A parabolic quantum dot with Rashba coupling in a magnetic field

An electron in the continuum plane has H = ½π² + ½r² + (σ_xπ_y − σ_yπ_x), with π = p + 0.75(−y, x) for a field B = 1.5, Pauli matrices σ and ħ = m = e = 1. Enclose E, the lowest level with J = L_z + σ_z/2 = 3/2.

Bounds, including intermediate ones, are rounded outwards (lower ones down, upper ones up). Relative gaps and percentages come from the printed numbers.

The Fock–Darwin frequencies are Ω = √(1 + 0.5625) = 1.25 and Ω ± B/2 = 2 and 0.5. With n₊ and n₋ circular quanta, L_z = n₊ − n₋ and the energy is 1.25 + 2n₊ + ½n₋. The coupling raises n₊ while turning ↑ to ↓, with the squared element (1·2)²(n₊ + 1)/1.25 = 3.2(n₊ + 1), and raises n₋ while turning ↓ to ↑, with 0.2(n₋ + 1). The sector is a chain with energies aᵢ and bonds bᵢ from i to i + 1:
i | n₊, n₋, spin | aᵢ | bᵢ²
0 | 1, 0, ↑ | 3.25 | 6.4
1 | 2, 0, ↓ | 5.25 | 0.2
2 | 2, 1, ↑ | 5.75 | 9.6
3 | 3, 1, ↓ | 7.75 | 0.4
4 | 3, 2, ↑ | 8.25 | 12.8
5 | 4, 2, ↓ | 10.25 | 0.6
6 | 4, 3, ↑ | 10.75 | 16
7 | 5, 3, ↓ | 12.75 | 0.8

Read as a gauge field, the coupling costs 1, and the diamagnetic inequality gives H ≥ 1 − 1 = 0. Completing a square on each mode instead leaves 1.25 − 1.6 for ↑ and 1.25 − 0.4 for ↓, so H ≥ −0.35.

Cutting the chain gives upper bounds. For lower bounds, Cauchy–Schwarz trades each bond b of the tail for shifts −w and −b²/w of its two sites. If the tail then stays above ε, there are at most as many levels below ε as negative pivots dᵢ = aᵢ − ε − bᵢ²/dᵢ₊₁.

Keep 3 sites, with w alternating between 1.6 and 0.08 from b₂ on. Site 3 becomes 7.75 − 0.08 − 9.6/1.6 ≥ 1.6700, and site 4 becomes 8.25 − 1.6 − 0.4/0.08 ≥ 1.6500. Every two sites these rise by 0.50 and 0. At ε = 1.5055:
  d₂ = 4.2445 − 1.6 ≈ 2.6445
  d₁ = 3.7445 − 0.2/2.6445 ≈ 3.668871
  d₀ = 1.7445 − 6.4/3.668871 ≈ 0.000094
With no negative pivots, E ≥ 1.5055. The plain cut at ε = 1.5147 has
  d₂ = 4.2353
  d₁ = 3.7353 − 0.2/4.2353 ≈ 3.688078
  d₀ = 1.7353 − 6.4/3.688078 ≈ −0.000021
With one negative pivot, E ≤ 1.5147.

Keep 6 sites, with w alternating between 0.08 and 1.5 from b₅ on. Site 6 becomes 10.75 − 1.5 − 0.6/0.08 ≥ 1.75000000, and site 7 becomes 12.75 − 0.08 − 16/1.5 ≥ 2.00333333. Every two sites these rise by 0 and 0.37. At ε = 1.50595513:
  d₅ = 8.74404487 − 0.08 ≈ 8.66404487
  d₄ = 6.74404487 − 12.8/8.66404487 ≈ 5.266674866
  d₃ = 6.24404487 − 0.4/5.266674866 ≈ 6.1680956212
  d₂ = 4.24404487 − 9.6/6.1680956212 ≈ 2.68764877
  d₁ = 3.74404487 − 0.2/2.68764877 ≈ 3.669630385
  d₀ = 1.74404487 − 6.4/3.669630385 ≈ 0.000000013
With no negative pivots, E ≥ 1.50595513. The plain cut at ε = 1.50595558 has
  d₅ = 8.74404442
  d₄ = 6.74404442 − 12.8/8.744044 ≈ 5.280191
  d₃ = 6.24404442 − 0.4/5.280191 ≈ 6.16828958
  d₂ = 4.24404442 − 9.6/6.16828958 ≈ 2.68769726
  d₁ = 3.74404442 − 0.2/2.68769726 ≈ 3.669631277
  d₀ = 1.74404442 − 6.4/3.669631277 ≈ −0.000000013
With one negative pivot, E ≤ 1.50595558.

In exact arithmetic, with gaps relative to the oscillator energy 1.25:
sites | first w | lower | upper | relative gap | seconds
1 | 1.8 | 1.4 | 3.3 | 1.5 | 0.04
2 | 0.08 | 1.504 | 1.530 | 0.021 | 0.05
3 | 1.6 | 1.5055 | 1.5147 | 0.0074 | 0.03
4 | 0.08 | 1.50594 | 1.50613 | 1.5e-4 | 0.05
5 | 1.5 | 1.505954 | 1.505993 | 3.1e-5 | 0.04
6 | 0.08 | 1.50595513 | 1.50595558 | 3.6e-7 | 0.04
8 | 0.08 | 1.50595515598 | 1.50595515654 | 4.5e-10 | 0.04

The eigenstate's weights on sites 0 to 5 are about 0.6703, 0.3186, 0.0088, 0.0022, 3.2e-5 and 5.5e-6 (uncertified). They give ⟨σ_z⟩ ≈ 0.358. Second-order perturbation theory from site 0 gives 3.25 − 6.4/2 ≈ 0.050, which is below the best lower bound by 116% of 1.25.

The lowest level at six values of J:
J | without the coupling | lower | upper
3/2 | 3.25 | 1.50595 | 1.50596
1/2 | 1.25 | 0.17899 | 0.17900
−1/2 | 1.25 | 0.47054 | 0.47055
−3/2 | 1.75 | 0.82294 | 0.82295
−5/2 | 2.25 | 1.20151 | 1.20152
−7/2 | 2.75 | 1.59572 | 1.59574
Of these, J = 1/2 is the lowest.